Two spin-½ fermions in a row of four wells, in one dimension

Two spin-½ fermions (ħ = m = 1) move in the continuum on the whole line, in the potential v(x) = −3 exp(−(x + 3.5)²) − 3 exp(−(x + 1.5)²) − 3 exp(−(x − 1)²) − 3 exp(−(x − 3.5)²). They have the softened dipolar repulsion w(r) = 0.5/(r² + 1)^(3/2). E is the lowest singlet, and E′ the lowest triplet.

Bounds, including those on v, orbital energies and Onsager's cost, are rounded outwards (lower ones down, upper ones up). Tabulated gaps come from the printed numbers.

Cutting the line at ±7 with Neumann conditions can only lower E, and v ≥ −0.001 outside. With one or two particles out there, their repulsion dropped and the rest bounded as below, the energy is at least −2.438 − 0.001 = −2.439 or −2 × 0.001 = −0.002. So a lower bound for |x| < 7 holds on the whole line, up to −2.439.

Inside the cuts, orbitals 1 to 4 have energies of at least −2.438, −2.156, −1.962, −1.814. Dropping w gives E ≥ −2 × 2.438 = −4.876.

Onsager: w is positive definite, so the two particles with countercharges 0.6, 0.7, 0.2 and 0.1 at −3.5, −1.5, 1 and 3.5 have energy ≥ 0, self-terms included. In place of their repulsion, v gains 0.6w(|x + 3.5|) + 0.7w(|x + 1.5|) + 0.2w(|x − 1|) + 0.1w(|x − 3.5|), at a cost of ½(2 + 0.6² + 0.7² + 0.2² + 0.1²)w(0) + 0.42w(2) + 0.16w(2.5) + 0.12w(4.5) + 0.07w(5) + 0.06w(7) ≤ 0.749. The new levels inside the cuts give E ≥ −2 × 2.159 − 0.749 = −5.067, worse than dropping w.

A preliminary trial state gives E ≤ −4.68. Bazley's inequality w ≥ P[P(w + c)⁻¹P]⁻¹P − c holds for any projection P and shift c > 0. If P keeps the orbital products with energy under the cutoff −4.68 + c, all others stay at or above −4.68, and a finite matrix gives the bound. For the orbitals (1,1) alone, ⟨w⟩ ≈ 0.222 would become 1/2.772 − 0.2 ≈ 0.161 at c = 0.2. The cutoff −4.48 keeps (1,1) and (1,2), where 1/(w + 0.2) ≈ [[2.772, −0.344], [−0.344, 4.424]]. From unrounded entries and orbital energies, H becomes [[−4.710, 0.028], [0.028, −4.565]], which gives −4.716. The best trial state's main configurations in the first eight orbitals have these uncertified weights.
orbitals | energy | in that matrix's lowest state | in the best trial state
(1,1) | −2 × 2.438 = −4.876 | 0.9658 | 0.9036
(1,2) | −2.438 − 2.156 = −4.594 | 0.0342 | 0.0803
(1,4) | −2.438 − 1.814 = −4.252 | left out | 0.0040
(4,4) | −2 × 1.814 = −3.628 | left out | 0.0028
(3,4) | −1.962 − 1.814 = −3.776 | left out | 0.0026
(2,2) | −2 × 2.156 = −4.312 | left out | 0.0018
(2,3) | −2.156 − 1.962 = −4.118 | left out | 0.0016
all others | – | under 0.0005 | 0.0033

Rayleigh–Ritz with walls at ±7 gives upper bounds, and gaps are relative to w's effect, 0.195.
c | cutoff | Neumann states | lower | upper | gap | time
0.2 | −4.48 | 2 | −4.716 | −4.664 | 27% | 30 ms
0.5 | −4.18 | 5 | −4.695 | −4.668 | 14% | 40 ms
2 | −2.68 | 14 | −4.6818 | −4.6793 | 1.3% | 30 ms
5 | 0.32 | 60 | −4.68079 | −4.68050 | 0.15% | 40 ms
10 | 5.32 | 146 | −4.680708 | −4.680671 | 0.019% | 70 ms
30 | 25.32 | 469 | −4.6807016 | −4.6806933 | 0.0043% | 0.23 s
At the fixed cutoff 5.32, c = 0.5 gives −4.681087, c = 5 gives −4.680735, c = 10 gives −4.680708 and c = 11 gives only the omitted states' 5.32 − 11 = −5.68. Altogether −4.6807016 ≤ E ≤ −4.6806933. Even without w, the enclosures of the orbital energies would leave a gap of 5.3×10⁻⁶.

The same method encloses the other state.
state | bound without w (inside the cuts) | main orbitals and weight | lower | upper | minus E
lowest triplet | −4.594 | (1,2), over 99% | −4.577789 | −4.577778 | [0.1029043, 0.1029236]

Other repulsions give:
w | E | E′ − E
0.05/(r² + 1)^(3/2) | [−4.85228, −4.85226] | [0.26110, 0.26114]
0.125/(r² + 1)^(3/2) | [−4.82021, −4.82020] | [0.23142, 0.23145]
0.25/(r² + 1)^(3/2) | [−4.76941, −4.76939] | [0.18443, 0.18447]
0.75/(r² + 1)^(3/2) | [−4.61894, −4.61893] | [0.04775, 0.04778]